A Delsarte–Yudin test of an extended cyclic code of length 18 and dimension 9 over GF(2) as a ground state of 1/r² on S¹⁷

N = 512 classical particles lie on the unit sphere in ℝ¹⁸, and r is the chord between two. The energy E sums 1/r² over all 130816 pairs, and E₀ is its minimum. The candidate is the sequences of length 17 over GF(2) that obey the linear recurrence with characteristic polynomial z⁹ + z⁶ + z⁵ + z⁴ + z³ + 1, each followed by its sum, with each symbol replaced by ±1 and the whole vector normalized.

Bounds are rounded outwards (lower ones down, upper ones up). Unlike other decimals, differences from a bound (also as percentages) use its printed value, and shares of the slack are rounded so that they add up.

Words that differ in w places have the inner product 1 − (1/9)w. The code is linear, and listing it gives each word's partners as 102 at w = 6, 153 at w = 8, 153 at w = 10, 102 at w = 12, 1 at w = 18.

With t = x·y = 1 − r²/2, a pair has f(t) = 1/(2 − 2t). The zonal polynomials of S¹⁷ are P₁ = t, P₂ = (18t² − 1)/17, P₃ = (20t³ − 3t)/17, P₄ = (440t⁴ − 120t² + 3)/323, P₅ = (528t⁵ − 220t³ + 15t)/323, P₆ = (4576t⁶ − 2640t⁴ + 330t² − 5)/2261, … Decimals are calculated from unrounded values, and then rounded.
t | partners n | f | P₂ | P₃ | P₄ | P₅
−1 | 1 | 1/4 | 1 | −1 | 1 | −1
−1/3 | 102 | 3/8 | 1/17 | 7/459 | −397/26163 | 79/26163
−1/9 | 153 | 9/20 | −7/153 | 223/12393 | 10403/2119203 | −0.0042533
1/9 | 153 | 9/16 | −7/153 | −223/12393 | 10403/2119203 | 27041/6357609
1/3 | 102 | 3/4 | 1/17 | −7/459 | −397/26163 | −79/26163
So E/N = ½ Σ n f = 21593/160. The candidate's structure factors S_k = 1 + Σ n P_k are S₁ = 0, S₂ = 0, S₃ = 0, S₄ = 5632/13851, S₅ = 0, S₆ = 2.3042, so it's a 3-design. Any configuration's S_k are sums of squares, and for h = Σ c_k P_k,
2E/N = 512c₀ − h(1) + Σ n (f − h) + Σ_(k≥1) c_k S_k.
A bound needs h ≤ f and c₁, c₂, … ≥ 0.

In an ideal 5-design, the 511 partners would have Σt = −1, Σt² = 247/9, Σt³ = −1, Σt⁴ = 49/15, Σt⁵ = −1. Gauss quadrature puts them at the roots of 380t³ + 180t² − 39t − 9, that is at −0.5802, −0.1557, 0.2622, with weights 18.71, 285.31, 206.98. Let h touch f nearby. The divided differences of f at −3/5, −3/5, −1/5, −1/5, 1/4, 1/4 are
order 0: 5/16, 5/16, 5/12, 5/12, 2/3, 2/3
order 1: 25/128, 25/96, 25/72, 5/9, 8/9
order 2: 125/768, 125/576, 25/54, 20/27
order 3: 625/4608, 125/432, 50/81
order 4: 625/3456, 125/324
order 5: 625/2592
Newton's products expand as
t + 3/5 = 3/5 + P₁
(t + 3/5)² = 187/450 + (6/5) P₁ + (17/18) P₂
(t + 3/5)²(t + 1/5) = 337/2250 + (3/4) P₁ + (119/90) P₂ + (17/20) P₃
(t + 3/5)²(t + 1/5)² = 3223/45000 + (54/125) P₁ + (5389/4950) P₂ + (34/25) P₃ + (323/440) P₄
(t + 3/5)²(t + 1/5)²(t − 1/4) = 1097/180000 + (3987/55000) P₁ + (31807/99000) P₂ + (4573/6000) P₃ + (8721/8800) P₄ + (323/528) P₅
So h = 397181/746496 + (119209/202752) P₁ + 0.6074093 P₂ + (271235/497664) P₃ + (56525/152064) P₄ + 0.1475073 P₅. The slack f − h = (625/2592)(t + 3/5)²(t + 1/5)²(t − 1/4)²/(1 − t) is nonnegative on [−1, 1). Hence E₀/N ≥ (512c₀ − h(1))/2 = (512 × 397181/746496 − 67/24)/2, and
134.811 ≤ E₀/N ≤ 134.957.

These bounds differ by 0.146, which is 11% of the 1.31 saved over random positions. Of the slack, 6.7% comes from t = −1, 2.7% from t = −1/3, 2.8% from t = −1/9, 13.5% from t = 1/9, 22.0% from t = 1/3 and 52.3% from S₄.

Lower degrees give 127.5 (degree 1, contacts at −0.002), 131.1 (degree 2, contacts at −1, 0.052), 134.48 (degree 3, contacts at −0.249, 0.215) and 134.72 (degree 4, contacts at −1, −0.206, 0.242).